A wire network of eight cells at flux 1/2 per square

1 2 3 ·
4 5 5 ·
4 6 7 8

Equal digits mark the unit squares of one cell, and thin wires follow the cells' outlines. With f = 1/2 flux quanta per square, bound the lowest eigenvalue λ of (−i d/ds − a)², where a is the vector potential along a wire and junctions are Kirchhoff. In a superconductor, λ sets the Little–Parks shift of Tc.

Bounds are rounded outwards (lower ones down, upper ones up). Percentages come from the printed bounds.

From the picture's lower left corner, the junctions are at A(1, 3), B(2, 3), C(0, 2), D(1, 2), E(2, 2), F(3, 2), G(1, 1), H(2, 1), I(3, 1), J(1, 0), K(2, 0), L(3, 0). A ring of length P whose flux is δ from an integer costs at least (2πδ/P)². Share out each wire's kinetic energy among rings:

cells enclosed | wires | P | flux | level | share | share×level ≥
1 | AC AD CD | 4 | 1/2 | π²/16 | 1/4 | 0.154
2 | AB AD BE DE | 4 | 1/2 | π²/16 | 1/4 | 0.154
3 | BE BF EF | 4 | 1/2 | π²/16 | 1/4 | 0.154
6 | GH GJ HK JK | 4 | 1/2 | π²/16 | 1/4 | 0.154
7 | HI HK IL KL | 4 | 1/2 | π²/16 | 1/4 | 0.154
8 | IL IL′ | 4 | 1/2 | π²/16 | 1/4 | 0.154
1, 4 | AC AD CJ DG GJ | 8 | 3/2 | π²/64 | 1/2 | 0.077
3, 5 | BE BF DE DG FI GH HI | 8 | 3/2 | π²/64 | 1/4 | 0.038
5, 7 | DE DG EF FI GH HK IL KL | 8 | 3/2 | π²/64 | 1/4 | 0.038
4, 5, 6 | CD CJ DE EF FI HI HK JK | 10 | 5/2 | π²/100 | 1/4 | 0.024
1, 2, 3, 4, 5, 6, 7 | AB AC BF CJ FI IL JK KL | 12 | 9/2 | π²/144 | 1/4 | 0.017

No wire's shares may exceed 1 in all, and each wire collects share×level from every ring through it. The phase θ is for later.

wire | cells beside it | ℓ | θ = 2πf∫x dy | share used | cost per probability
AB | 2 | 1 | 0 | 1/2 | 0.154 + 0.017 = 0.171
AC | 1 | 2 | 0 | 1 | 0.154 + 0.077 + 0.017 = 0.248
AD | 1, 2 | 1 | −π | 1 | 0.154 + 0.154 + 0.077 = 0.385
BE | 2, 3 | 1 | −2π | 3/4 | 0.154 + 0.154 + 0.038 = 0.346
BF | 3 | 2 | −3π | 3/4 | 0.154 + 0.038 + 0.017 = 0.209
CD | 1, 4 | 1 | 0 | 1/2 | 0.154 + 0.024 = 0.178
CJ | 4 | 3 | 0 | 1 | 0.077 + 0.024 + 0.017 = 0.118
DE | 2, 5 | 1 | 0 | 1 | 0.154 + 0.038 + 0.038 + 0.024 = 0.254
DG | 4, 5 | 1 | −π | 1 | 0.077 + 0.038 + 0.038 = 0.153
EF | 3, 5 | 1 | 0 | 3/4 | 0.154 + 0.038 + 0.024 = 0.216
FI | 5 | 1 | −3π | 1 | 0.038 + 0.038 + 0.024 + 0.017 = 0.117
GH | 5, 6 | 1 | 0 | 3/4 | 0.154 + 0.038 + 0.038 = 0.230
GJ | 4, 6 | 1 | −π | 3/4 | 0.154 + 0.077 = 0.231
HI | 5, 7 | 1 | 0 | 3/4 | 0.154 + 0.038 + 0.024 = 0.216
HK | 6, 7 | 1 | −2π | 1 | 0.154 + 0.154 + 0.038 + 0.024 = 0.370
IL | 7, 8 | 1 | −3π | 1 | 0.154 + 0.154 + 0.038 + 0.017 = 0.363
IL′ | 8 | 3 | −4π | 1/4 | 0.154
JK | 6 | 1 | 0 | 3/4 | 0.154 + 0.024 + 0.017 = 0.195
KL | 7 | 1 | 0 | 3/4 | 0.154 + 0.038 + 0.017 = 0.209

The cheapest wire bounds the whole, so λ ≥ 0.117, set by FI. From above, London's trial state has constant modulus. If its phase winds (0, 1, 0, 1, 1, 1, 0, 1) times around the cells, its loop currents 2πj obey Kirchhoff's equations, with lengths as resistances and winding − flux as the source:

4j₁ − j₂ − j₄ = −1/2
−j₁ + 4j₂ − j₃ − j₅ = 1 − 1/2
−j₂ + 4j₃ − j₅ = −1/2
−j₁ + 6j₄ − j₅ − j₆ = 1 − 1
−j₂ − j₃ − j₄ + 6j₅ − j₆ − j₇ = 1 − 1
−j₄ − j₅ + 4j₆ − j₇ = 1 − 1/2
−j₅ − j₆ + 4j₇ − j₈ = −1/2
−j₇ + 4j₈ = 1 − 1/2

Thus j = (−3, 2, −3, 0, 0, 3, −2, 3)/28, and Σj×(right side) = 2/7. Times 4π², over the total length 25, this gives λ ≤ 0.4512. The windings (0, 1, 0, 1, 1, 0, 1, 0) give the next-lowest value, 0.4706.

Solving on each wire gives an exact count. The levels below k² number Σ⌊kℓ/π⌋ plus the negative pivots of the Hermitian matrix with diagonal Σ cot kℓ and off-diagonals −Σexp(iθ)/sin kℓ.

Here every kℓ is below π, so only the pivots count.

k | pivots, A to L | count
0.5399 | 3.87, 2.89, 1.71, 4.55, 3.08, 2.91, 3.99, 4.06, 2.59, 0.578, 1.61, 0.0068 | 0
0.54 | 3.87, 2.89, 1.71, 4.55, 3.08, 2.91, 3.99, 4.06, 2.59, 0.576, 1.61, −0.012 | 1

The count gives 0.29149 ≤ λ ≤ 0.29160. The rings reach 40% of that upper bound, and London's exceeds it by 55%.

The three methods at this and other fields:

flux f | rings' bound, best shares | λ | London's bound | windings
1/12 | 0.0414 | 0.0841 to 0.0842 | 0.0874 | (0, 0, 0, 0, 0, 0, 0, 0)
1/6 | 0.0948 | 0.170 to 0.171 | 0.191 | (0, 0, 0, 0, 1, 0, 0, 0)
1/4 | 0.136 | 0.252 to 0.253 | 0.270 | (0, 0, 0, 1, 1, 0, 0, 0)
1/3 | 0.0777 | 0.287 to 0.288 | 0.414 | (0, 0, 0, 1, 1, 0, 0, 0)
5/12 | 0.0683 | 0.284 to 0.285 | 0.421 | (0, 1, 0, 1, 1, 0, 1, 0)
1/2 | 0.126 | 0.29149 to 0.29160 | 0.452 | (0, 1, 0, 1, 1, 1, 0, 1)